A renormalized lower bound for the spin-1 Ising chain with single-ion anisotropy, a field along z and biquadratic exchange

Each site n ∈ ℤ has a spin Sₙ of length 1 (ħ = 1), and

H = Σₙ [−SˣₙSˣₙ₊₁ − (Sᶻₙ)² − 1.5 Sᶻₙ + 0.2 (Sₙ·Sₙ₊₁)²].

Bound the ground-state energy per site, e, by consistent marginals that a matrix-product tensor compresses.

Bounds are rounded outwards (lower ones down, upper ones up). Gaps come from the printed numbers.

Take the matrix-product state with A(+) = [[20, 0], [0, 4]], A(0) = [[0, 7], [7, 0]] and A(−) = [[1, 0], [0, 3]]. On the entries 11, 12, 22 of a symmetric M, its transfer map M → ΣAMAᵀ is [[401, 0, 49], [0, 132, 0], [49, 0, 25]], with leading eigenvalue 213 + √37745 ≈ 407.28. Contracting with the fixed point [[0.886, 0], [0, 0.114]] (shown rounded) on both sides gives ⟨SˣₙSˣₙ₊₁⟩ = 0.13935, ⟨(Sᶻₙ)²⟩ = 0.96966, ⟨Sᶻₙ⟩ = 0.96411 and ⟨(Sₙ·Sₙ₊₁)²⟩ = 1.00054, so e ≤ −2.3550. Bond dimension χ = 16 gives e ≤ −2.356140. The best product state found has −2.300000, which puts the correlation energy at about 0.056140. Gaps to −2.356140, in brackets below, are fractions of that.

Minimizing the energy over density matrices of a window whose left and right marginals agree gives e ≥ −2.412 on 2 sites (99.5%), −2.369 on 3 (23%), −2.3597 on 4 (6.3%) and −2.3573 on 5 (2.1%), the last in 1 s.

Beyond four sites, keep only ω = (1⊗W⊗1)ρ(1⊗W⊗1)ᵀ, of side 9χ², where W sends the inner spins to the product of their matrices: ++ → [[400, 0], [0, 16]], +0 → [[0, 140], [28, 0]], +− → [[20, 0], [0, 12]], 0+ → [[0, 28], [140, 0]], 00 → [[49, 0], [0, 49]], 0− → [[0, 21], [7, 0]], −+ → [[20, 0], [0, 12]], −0 → [[0, 7], [21, 0]], −− → [[1, 0], [0, 9]], and so on. If R and L multiply in one more spin's matrix on the right and on the left, the next length's ω′ ⪰ 0 has tr_right ω′ = (1⊗R)ω(1⊗R)ᵀ and tr_left ω′ = (L⊗1)ω(L⊗1)ᵀ. The state is also averaged over the rotation by π about z, which the four-site ρ must respect. The true state meets all these conditions whatever the tensor, so each entry below is a lower bound on e. A column ends when it stalls, closes the gap or grows costly.

sites | side of ρ | the tensor above | a χ = 3 tensor with energy −2.356127
6 | 729 | −2.35651 (0.66%), 0.2 s | −2.35651 (0.66%), 1 s
8 | 6561 | −2.356193 (0.094%), 0.3 s | −2.356192 (0.093%), 4 s
12 | 3¹² | −2.356152 (0.021%), 0.5 s | −2.356150 (0.018%), 9 s
16 | 3¹⁶ | −2.356151 (0.020%), 0.9 s | −2.356149 (0.016%), 12 s
24 | 3²⁴ | −2.356151 (0.020%), 1 s | −2.356149 (0.016%), 25 s

Compression leaves a gap of 0.000009 at best in this table, 129 times smaller than the 0.001160 of five full sites. A random χ = 2 tensor gives −2.356207 (0.12%) on 12 sites. Altogether −2.356149 ≤ e ≤ −2.356140. The lower bound comes from the table's entry for 16 sites and χ = 3, and the upper from the state with χ = 16, by separate certificates that are not printed.

uncertified mean | optimum on 16 sites, χ = 3 | a trial state of large χ
SˣₙSˣₙ₊₁ | 0.1279 | 0.1279
(Sᶻₙ)² | 0.9739 | 0.9739
Sᶻₙ | 0.9697 | 0.9697
(Sₙ·Sₙ₊₁)² | 1.0010 | 1.0010